Heisenberg network of seven spins with a staggered mode

With Pauli matrices X, Y, Z, and no cut-off on the quanta, whose energy is the unit,
H = h + a†a + gV(a + a†), g = 0.2,
h = Z₁ + Z₂ + Z₃ + Z₄ + Z₅ + Z₆ + Z₇ + 0.25(X₁X₂ + Y₁Y₂ + Z₁Z₂ + X₂X₃ + Y₂Y₃ + Z₂Z₃ + X₂X₄ + Y₂Y₄ + Z₂Z₄ + X₃X₄ + Y₃Y₄ + Z₃Z₄ + X₃X₅ + Y₃Y₅ + Z₃Z₅ + X₄X₅ + Y₄Y₅ + Z₄Z₅ + X₄X₆ + Y₄Y₆ + Z₄Z₆ + X₄X₇ + Y₄Y₇ + Z₄Z₇),
V = Z₁ − Z₂ + Z₃ + Z₄ − Z₅ − Z₆ − Z₇.
Enclose the lowest energy E.

Bounds are rounded outwards (lower ones down, upper ones up). Gaps come from the printed numbers.

h has the lowest level −6.0289. With |A|² = A†A, dropping |a + gV|² leaves h − 0.04V² ≥ −6.343, where
V² = 7 − 2(Z₁Z₂ − Z₁Z₃ − Z₁Z₄ + Z₁Z₅ + Z₁Z₆ + Z₁Z₇ + Z₂Z₃ + Z₂Z₄ − Z₂Z₅ − Z₂Z₆ − Z₂Z₇ − Z₃Z₄ + Z₃Z₅ + Z₃Z₆ + Z₃Z₇ + Z₄Z₅ + Z₄Z₆ + Z₄Z₇ − Z₅Z₆ − Z₅Z₇ − Z₆Z₇).
The bound ignores the commutators
C = [h, V] = i(X₁Y₂ − Y₁X₂ − X₂Y₃ + Y₂X₃ − X₂Y₄ + Y₂X₄ + X₃Y₅ − Y₃X₅ + X₄Y₅ − Y₄X₅ + X₄Y₆ − Y₄X₆ + X₄Y₇ − Y₄X₇),
D = [V, C] = −4(X₁X₂ + Y₁Y₂ + X₂X₃ + Y₂Y₃ + X₂X₄ + Y₂Y₄ + X₃X₅ + Y₃Y₅ + X₄X₅ + Y₄Y₅ + X₄X₆ + Y₄Y₆ + X₄X₇ + Y₄Y₇),
C†C = 14 − 2(Z₁Z₂ − X₁X₃ − Y₁Y₃ − X₁X₄ − Y₁Y₄ + Z₂Z₃ + Z₂Z₄ − X₂X₆ − Y₂Y₆ − X₂X₇ − Y₂Y₇ + Z₃Z₅ + Z₄Z₅ + Z₄Z₆ + Z₄Z₇ − X₅X₆ − Y₅Y₆ − X₅X₇ − Y₅Y₇ − X₆X₇ − Y₆Y₇) + 4(X₂X₅ + Y₂Y₅ + X₃X₄ + Y₃Y₄) + 2(X₁Y₂X₃Y₅ − X₁Y₂Y₃X₅ − Y₁X₂X₃Y₅ + Y₁X₂Y₃X₅ + X₁Y₂X₄Y₅ − X₁Y₂Y₄X₅ − Y₁X₂X₄Y₅ + Y₁X₂Y₄X₅ + X₁Y₂X₄Y₆ − X₁Y₂Y₄X₆ − Y₁X₂X₄Y₆ + Y₁X₂Y₄X₆ + X₁Y₂X₄Y₇ − X₁Y₂Y₄X₇ − Y₁X₂X₄Y₇ + Y₁X₂Y₄X₇ − X₂X₃Y₄Y₅ − X₂Y₃X₄Y₅ − Y₂X₃Y₄X₅ − Y₂Y₃X₄X₅ − X₂Y₃X₄Y₆ + X₂Y₃Y₄X₆ + Y₂X₃X₄Y₆ − Y₂X₃Y₄X₆ − X₂Y₃X₄Y₇ + X₂Y₃Y₄X₇ + Y₂X₃X₄Y₇ − Y₂X₃Y₄X₇ + X₃X₄Y₅Y₆ − X₃Y₄Y₅X₆ − Y₃X₄X₅Y₆ + Y₃Y₄X₅X₆ + X₃X₄Y₅Y₇ − X₃Y₄Y₅X₇ − Y₃X₄X₅Y₇ + Y₃Y₄X₅X₇) + 4(X₂Y₃Y₄X₅ + Y₂X₃X₄Y₅).

Eigenstates have ⟨[H, Va]⟩ = ⟨(C − V)a − gV²⟩ = 0. Adding cg times this and its adjoint turns the square into |a + g(1 − c)V − gcC|², and leaves h − g²[(1 + c²)V² − c(1 − c)D + c²C†C]. Its lowest level, a lower bound on E for any c, is at least −6.328 at c = 0.05, −6.319 at 0.1, −6.317 at 0.15, −6.321 at 0.2 and −6.331 at 0.25 (near the best of eleven values tried, 50 ms in all). For c = 0.15 the operator is
h − 0.0409V² + 0.0051D − 0.0009C†C.

The adiabatic bound works with the coordinate q = (a + a†)/2 instead. The zero-point energy of an oscillator of frequency κ gives a†a ≥ (1 − κ²)q² − (1 − κ)/2, and what is left can be minimized at each q. The lowest level of h + 0.4qV is concave in q, so it lies above its chords, and its slope is at most 2.8 in size. At q = −1.6, −1.4, …, 1.6 it is at least −7.762, −7.533, −7.305, −7.08, −6.858, −6.64, −6.428, −6.223, −6.029, −5.852, −5.698, −5.576, −5.493, −5.449, −5.492, −5.661, −5.847. With κ = 0.5 the worst piece is −5.986 + 1.09q + 0.75q² − 0.25, at q ≈ −0.727, so E ≥ −6.633. A finer and wider grid gives −6.632 at κ = 0.5, and a coherent state at q = −0.55 gives E ≤ −6.283.

Ritz gives −6.242 with 1 quantum, −6.2895 with 2 and −6.298318 with 4. From below, E ≥ x if every 128×128 pivot Fₙ = h + n − x − (n + 1)g²VFₙ₊₁⁻¹V is positive, where a completed square shows Fₙ ≥ n/2 for large n. With that and Ritz at 19 quanta, E is in [−6.2984055, −6.2984054] (0.2 s). Relative to the shift from h's level (≈ 0.270) the gaps are 17% (square), 6.9% (commutator) and 124% (adiabatic).

uncertified means | h | V² | D | C†C
lowest level at c = 0 | −6.02 | 8.00 | 9.34 | 14.00
at c = 0.15 | −6.02 | 8.14 | 8.57 | 13.43
Ritz state, with ⟨a†a⟩ ≈ 0.28 | −6.00 | 8.22 | 8.02 | 13.20

As g varies, with the lower bounds on the left:
g | square | commutator (c) | adiabatic (κ) | E | coherent state
0.05 | −6.049 | −6.046 (0.15) | −6.153 (0.88) | [−6.045, −6.044] | −6.042
0.1 | −6.107 | −6.099 (0.15) | −6.292 (0.75) | [−6.093, −6.092] | −6.085
0.15 | −6.204 | −6.188 (0.15) | −6.450 (0.6) | [−6.176, −6.175] | −6.163
0.2 | −6.343 | −6.317 (0.15) | −6.632 (0.5) | [−6.299, −6.298] | −6.283
0.3 | −7.260 | −7.231 (0.05) | −7.667 (0.05) | [−7.190, −7.189] | −7.178
0.4 | −10.564 | −10.543 (0.03) | −11.003 (0.05) | [−10.513, −10.512] | −10.507